Ising model on the hcp lattice: how to share the energy among clusters

The infinite hcp lattice consists of the integer points (x, y, z) with x − y ≡ 0 mod 3 for even z and x − y ≡ 1 mod 3 for odd z, with metric R² = x² + xy + y² + 2z². Each site has a spin σ = ±1, and H = Σ J σᵢσⱼ, counting each pair once, with couplings labelled by symmetry class.

class | R² | example | pairs per site
1 | 3 | (0,0,0) to (1,1,0), Δz = 0 | 3
1′ | 3 | (0,0,0) to (1,0,1), Δz = ±1 | 3
2 | 6 | (0,0,0) to (0,2,1) | 3
3 | 8 | (0,0,0) to (0,0,2) | 1

Bound the ground-state energy per site, E₀, for (J₁, J₁′, J₂, J₃) = (8, 1, −2, 4), (3, −1, −1, 1) and (4, 2, 2, 1).

With spatial averages C = ⟨σᵢσⱼ⟩, the energy per site is E = 3J₁C₁ + 3J₁′C₁′ + 3J₂C₂ + J₃C₃. If a cluster's energy ε averages to E over its symmetry images, then E₀ ≥ min ε. Equal shares divide each coefficient by the number of such terms in the cluster. Optimized shares, from a linear program, move weight between terms that are congruent under the lattice's symmetries. Consistent marginals also allow differences of congruent products that are not in H, which average to zero too. Every bound is checked exactly on all states. The clusters need not be nested, and a site's letter also stands for its value.

sites | cluster | terms in C₁, C₁′, C₂, C₃ | states up to symmetry
5 | a (0,0,0), b (1,0,1), c (−1,1,1), d (0,2,1), e (0,0,2) | 3, 4, 2, 1 | 18
8 | a (1,0,−1), b (1,−2,0), c (2,−1,0), d (0,0,0), e (3,0,0), f (1,1,0), g (−1,2,0), k (1,0,1) | 9, 6, 6, 1 | 60
9 | a (0,0,0), b (1,1,0), c (−1,2,0), d (1,0,1), e (−1,1,1), f (0,2,1), g (0,0,2), k (1,1,2), l (−1,2,2) | 9, 12, 6, 3 | 74
10 | a (0,0,0), b (1,1,0), c (−1,2,0), d (0,−1,1), e (1,0,1), f (−1,1,1), g (0,2,1), k (0,0,2), l (1,1,2), m (−1,2,2) | 11, 14, 6, 3 | 336
13 | a (1,0,−1), b (2,1,−1), c (0,2,−1), d (2,−1,0), e (0,0,0), f (3,0,0), g (1,1,0), k (−1,2,0), l (2,2,0), m (0,3,0), o (1,0,1), p (2,1,1), r (0,2,1) | 18, 18, 12, 3 | 872

The 5-site cluster can be checked by hand. The table below lists its states up to symmetry and a flip of all spins, with their sums of the terms in C₁, C₁′, C₂, C₃, and their energies.
For (8, 1, −2, 4), equal shares for (C₁, C₁′, C₂, C₃) are (8, 3/4, −3, 4), which gives ε₁ ≥ −13. Adding −(1/6)(bd + cd) + (1/3)bc, which averages to 0, gives ε₁′ ≥ −37/3.
For (3, −1, −1, 1), equal shares are (3, −3/4, −3/2, 1), which gives ε₂ ≥ −5. Adding (1/6)(bd + cd) − (1/3)bc, which averages to 0, gives ε₂′ ≥ −14/3.
For (4, 2, 2, 1), equal shares are (4, 3/2, 3, 1), which gives ε₃ ≥ −9. Adding (2/3)(bd + cd) − (4/3)bc, which averages to 0, gives ε₃′ ≥ −23/3.

abcde | sums of its terms | 4ε₁ | 3ε₁′ | 4ε₂ | 3ε₂′ | 2ε₃ | 3ε₃′
+++++ | 3, 4, 2, 1 | 100 | 75 | 16 | 12 | 50 | 75
++++− | 3, 0, 0, −1 | 80 | 60 | 32 | 24 | 22 | 33
+++−+ | −1, 4, −2, 1 | 20 | 17 | −8 | −8 | −6 | −17
+++−− | −1, 0, 0, −1 | −48 | −34 | −16 | −14 | −10 | −23
++−++ | −1, 0, 2, 1 | −40 | −31 | −20 | −14 | 6 | 13
++−+− | −1, 0, 0, −1 | −48 | −37 | −16 | −11 | −10 | −11
++−−+ | −1, 0, −2, 1 | 8 | 5 | 4 | 4 | −18 | −23
+−−++ | −1, −4, 2, 1 | −52 | −37 | −8 | −8 | −6 | −17
+−−−+ | 3, −4, −2, 1 | 124 | 93 | 64 | 48 | 2 | 3

For (8, 1, −2, 4), take σ = −1 only where 2x + 2y + z ≡ 0, 1 mod 4 (4-site cell). Its moments (C₁, C₁′, C₂, C₃) are (−1/3, 0, 0, −1), so E₀ ≤ −12. The table gives a lowest state of each cluster under equal shares, and its lower bounds. Gaps, in brackets, are relative to the ordering energy (a uniformly random configuration’s energy minus this one’s), 12. Consistent marginals gain nothing over optimized shares on these clusters. An entry “same” repeats the bound to its left.

sites | lowest state | equal | optimized
5 | +−−++ | −13 (8.3%) | −37/3 (2.8%)
8 | ++−−+−++ | −13 (8.3%) | −12
9 | ++−−+−−++ | −37/3 (2.8%) | same
10 | ++−+−−+−−+ | −164/11 (24%) | −12
13 | ++−+−−+++−−−+ | −44/3 (22%) | −12

So E₀ = −12. On 5 sites equal shares pick +−−++, which, averaged over the cluster's symmetries, gives ⟨bc⟩ = 1 but ⟨bd⟩ = −1, although these are congruent.

For (3, −1, −1, 1), take the structure found for (8, 1, −2, 4). Its moments are (−1/3, 0, 0, −1), so E₀ ≤ −4. Gaps, in brackets, are relative to the ordering energy, 4.

sites | lowest state | equal | optimized | marginals
5 | ++−++ | −5 (25%) | −14/3 (17%) | same
8 | +++−+−++ | −4 | same | same
9 | ++−++−−++ | −13/3 (8.3%) | same | same
10 | +−−+−−++−− | −436/77 (42%) | −13/3 (8.3%) | −4
13 | ++−+−−+++−−−+ | −5 (25%) | −38/9 (5.6%) | −4

So E₀ = −4. On 10 sites optimized shares still allow ++−++−++−+ (1/6), ++−+−++−++ (1/3), ++−−++−−++ (1/3) and ++−−+−++−+ (1/6), which give ⟨adek⟩ = 1/3 but ⟨begl⟩ = −1/3.

For (4, 2, 2, 1), take σ = −1 only where x + y + z ≡ 0 mod 2 (4-site cell). Its moments are (−1/3, 1/3, −1, 1), so E₀ ≤ −7. Gaps, in brackets, are relative to the ordering energy, 7. Consistent marginals gain nothing over optimized shares on these clusters.

sites | lowest state | equal | optimized
5 | ++−−+ | −9 (29%) | −23/3 (9.5%)
8 | ++−−−+−+ | −7 | same
9 | ++−+−−++− | −7 | same
10 | +−−−++−+−− | −739/77 (37%) | −7
13 | ++−−+−+−+−++− | −7 | same

So E₀ = −7.

The linear programs for the two largest clusters took 0.2 s on 10 sites and 0.3 s on 13 sites.